BN¹¹⁺ at a bond length of 3, lowest δ state: from a local energy fitted at a few configurations to a proof

An electron moves around two fixed nuclei on the z axis: A, of charge 7, at z = −1.5, and B, of charge 5, at z = 1.5. Its distances are a from A and b from B. E is the lowest level with angular momentum 2 about the z axis. In atomic units, without the constant Coulomb energy between A and B,
  H = −∇²/2 + V, with V = −7/a − 5/b.
A large variational calculation gives E ≈ −4.33075 (computed), and the continuum for this symmetry starts at 0. The task is to prove a lower bound without a basis set.

The configurations are |a − b| ≤ 3 ≤ a + b. Let c = (a² + b² − 9)/(2ab), the cosine of the angle between the directions to A and B. The lowest state is unique and has no nodes beyond those that its symmetry forces, so it is χ times a function of a and b, where χ = (x + iy)². As ∇²χ = 0, ∇²(χf) = χΔf, where Δf = ∇²f + 2∇χ·∇f/χ. Then
  |∇a|² = 1, |∇b|² = 1, ∇a·∇b = c, Δa = 6/a, Δb = 6/b.

The local energy of φ = χ exp(−S) is
  W = Hφ/φ = V + ΔS/2 − |∇S|²/2.
For any state ψ of this form, integration by parts gives ⟨ψ|H − W|ψ⟩ = ∫|∇ψ − ψ∇φ/φ|²/2 ≥ 0, so E ≥ inf W (Barta's inequality). Here S must be finite inside the region. It may have cusps, but no kink across a surface, which would add a delta function to W. It is easy to choose the coefficients that maximize the lowest W on a sample of configurations, but that proves nothing, since the optimum tends to push W down wherever it is not sampled. So minimize W numerically to find a counterexample, a simple configuration where W is lower, add it to the sample, and optimize again. The coefficients are rounded one at a time, optimizing the rest again. Rounding can lower W a little. The final bound is a round number just below inf W, and its gap to E comes from the printed numbers. Where W can diverge, the constraint is that its leading coefficient is not negative. Limits are for ε → 0⁺.

Take S = αa + βb + γ ln(5 − a + b) + δ ln(2 + a + b), for which
  W = (3α − 7)/a + (3β − 5)/b + 3δ/(a(2 + a + b)) + 3δ/(b(2 + a + b)) − δ/(2 + a + b)² − δc/(2 + a + b)² − 3γ/(a(5 − a + b)) + 3γ/(b(5 − a + b)) − γ/(5 − a + b)² + γc/(5 − a + b)² − (α + δ/(2 + a + b) − γ/(5 − a + b))²/2 − (β + δ/(2 + a + b) + γ/(5 − a + b))²/2 − c(α + δ/(2 + a + b) − γ/(5 − a + b))(β + δ/(2 + a + b) + γ/(5 − a + b)).
The last two terms of S were picked by scanning about 30 simple ones, with constants sized from the variational wave function. That scan already optimized S over all configurations, and proved E ≥ −4.3484 with
  S = 3.335a − 0.395b + 6.15 ln(5 − a + b) − 1.02 ln(2 + a + b).
Here the coefficients are found again from a sample, and the known optimum's gap to E sets how finely to round, and when to stop.

Begin with a sample of typical configurations, drawn at random from the variational wave function and moved to the nearest points of a coarse grid:
  a = 2.25, b = 4.75 (on the side of A): W ≈ −4.16374 + 1.33333α + 0.631579β − 0.0958545γ + 0.195221δ − (0.707107α + 0.616134β − 0.0121297γ + 0.147027δ)² − (0.346957β + 0.0462609γ + 0.0385507δ)²
  a = 1.5, b = 2.5 (on the side of A): W = −α²/2 + αβ/15 + 8αγ/45 − 7αδ/45 − β²/2 − 8βγ/45 − 7βδ/45 − 4γ²/135 − 7δ²/270 + 2α + 6β/5 − 22γ/135 + 137δ/270 − 20/3
  a = 1, b = 3 (on the side of A): W = −α²/2 − αβ/6 + 5αγ/42 − 7αδ/36 − β²/2 − 5βγ/42 − 7βδ/36 − 5γ²/294 − 7δ²/216 + 3α + β − 89γ/294 + 137δ/216 − 26/3
  a = 3, b = 4 (on the side of A): W = −α²/2 − 2αβ/3 + αγ/18 − 5αδ/27 − β²/2 − βγ/18 − 5βδ/27 − γ²/108 − 5δ²/243 + α + 3β/4 − 11γ/216 + 169δ/972 − 43/12
  a = 2, b = 3 (on the side of A): W = −α²/2 − αβ/3 + αγ/9 − 4αδ/21 − β²/2 − βγ/9 − 4βδ/21 − γ²/54 − 4δ²/147 + 3α/2 + β − 11γ/108 + 97δ/294 − 31/6

Round 1. The best coefficients for the sample are about δ = 3.1, γ = −37.3, β = 5.54 and α = −4.048, and the lowest W in it is then −4.1112. That is above the computed E, so W must be lower somewhere else.
A counterexample is a = 3 + ε, b = ε (at B), where
  εW → 3β + 3γ/2 + 3δ/5 − 5.
With these coefficients that is −42, so W → −∞. Add it to the sample.

Round 2. The best coefficients for the sample are about δ = −1, γ = 3.91, β = −0.087 and α = 3.005, and the lowest W in it is then −4.3176. That is above the computed E, so W must be lower somewhere else.
A counterexample is a = ε, b = 3 + ε (at A), where
  εW → 3α − 3γ/8 + 3δ/5 − 7.
With these coefficients that is −0.051, so W → −∞. Add it to the sample.

Round 3. The best coefficients for the sample are about δ = −0.77, γ = 4.1, β = −0.15 and α = 3, and the lowest W in it is then −4.3240. That is above the computed E, so W must be lower somewhere else.
A counterexample is a = 2.85, b = 0.15 (between A and B, on the side of B), where
  W ≈ −35.79 + 1.053α + 20β + 7.86γ + 4.211δ − (0.7071α − 0.7071β − 0.6149γ)².
With these coefficients that is −6.73. Add it to the sample.

Round 4. The best coefficients for the sample are about δ = −1.04, γ = 4.67, β = −0.193 and α = 3.128, and the lowest W in it is then −4.3253. That is above the computed E, so W must be lower somewhere else.
A counterexample is a = 2.5, b = 0.5 (between A and B, on the side of B), where
  W ≈ −12.8 + 1.2α + 6β + 1.3778γ + 1.44δ − (0.70711α − 0.70711β − 0.4714γ)².
With these coefficients that is −5.289. Add it to the sample.

Round 5. The best coefficients for the sample are about δ = −0.51, γ = 5.38, β = −0.33 and α = 3.142, and the lowest W in it is then −4.3392.
A counterexample is a = 3, b = 1 (on the side of B), where
  W = −α²/2 − αβ/6 + 5αγ/18 − 7αδ/36 − β²/2 − 5βγ/18 − 7βδ/36 − 5γ²/54 − 7δ²/216 + α + 3β + 31γ/54 + 137δ/216 − 22/3.
With these coefficients that is −4.455. Add it to the sample.

Round 6. The best coefficients for the sample are about δ = −0.88, γ = 6, β = −0.394 and α = 3.302, and the lowest W in it is then −4.3413.
A counterexample is a = 3, b = 1.3 (on the side of B), where
  W ≈ −6.17949 + α + 2.30769β + 0.324339γ + 0.494376δ − (0.707107α + 0.153206β − 0.167849γ + 0.136558δ)² − (0.69031β + 0.209185γ + 0.109573δ)².
With these coefficients that is −4.3781. Add it to the sample.

Round 7. The best coefficients for the sample are about δ = −0.85, γ = 6.24, β = −0.43 and α = 3.333, and the lowest W in it is then −4.3442.
A counterexample is a = 2, b = 4 (on the side of A), where
  W ≈ −4.75 + 1.5α + 0.75β − 0.11352γ + 0.25488δ − (0.70711α + 0.48614β − 0.031567γ + 0.14916δ)² − (0.51349β + 0.073356γ + 0.064186δ)².
With these coefficients that is −4.3582. Add it to the sample.

Round 8. The best coefficients for the sample are about δ = −1.04, γ = 6.4, β = −0.451 and α = 3.3954, and the lowest W in it is then −4.3450.
A counterexample is a = 0.7, b = 2.3 (between A and B, on the side of A), where
  W ≈ −12.1739 + 4.28571α + 1.30435β − 0.497636γ + 1.11801δ − (0.707107α − 0.707107β − 0.214275γ)².
With these coefficients that is −4.3764. Add it to the sample.

Round 9. The best coefficients for the sample are about δ = −0.97, γ = 6.35, β = −0.449 and α = 3.375, and the lowest W in it is then −4.3459.
A counterexample is a = 1.4, b = 3 (on the side of A), where
  W ≈ −6.667 + 2.143α + β − 0.1908γ + 0.461δ − (0.7071α + 0.165β − 0.08214γ + 0.1363δ)² − (0.6876β + 0.1042γ + 0.1074δ)².
With these coefficients that is −4.3549. Add it to the sample.

Round 10. The best coefficients for the sample are about δ = −1.03, γ = 6.19, β = −0.403 and α = 3.346, and the lowest W in it is then −4.3474.
A counterexample is a = 0.6, b = 2.4 (between A and B, on the side of A), where
  W ≈ −13.75 + 5α + 1.25β − 0.594723γ + 1.25δ − (0.707107α − 0.707107β − 0.207973γ)².
With these coefficients that is −4.3520. Add it to the sample.

Round 11. The best coefficients for the sample are about δ = −1.01, γ = 6.2, β = −0.408 and α = 3.345, and the lowest W in it is then −4.3474.
A counterexample is a = 1.3, b = 3.1 (on the side of A), where
  W ≈ −6.9975 + 2.3077α + 0.96774β − 0.21251γ + 0.48041δ − (0.70711α + 0.20178β − 0.074313γ + 0.14201δ)² − (0.67771β + 0.099663γ + 0.10589δ)².
With these coefficients that is −4.3491. Add it to the sample.

Round 12. The best coefficients for the sample are about δ = −1.02, γ = 6.14, β = −0.393 and α = 3.333, and the lowest W in it is then −4.3481.
No configuration is much lower now. With S = 3.333a − 0.393b + 6.14 ln(5 − a + b) − 1.02 ln(2 + a + b), the inequality W ≥ −4.35, with its denominators cleared, was verified rigorously for all configurations by Bernstein subdivision. That proves E ≥ −4.35, which leaves a gap of 0.019 to the computed E. This bound is worse than the −4.3484 that the scan had already proved. Without rounding, the lowest W in the sample could reach −4.3477 (computed). So no coefficients can give more than about that, and the rest of the gap needs more terms.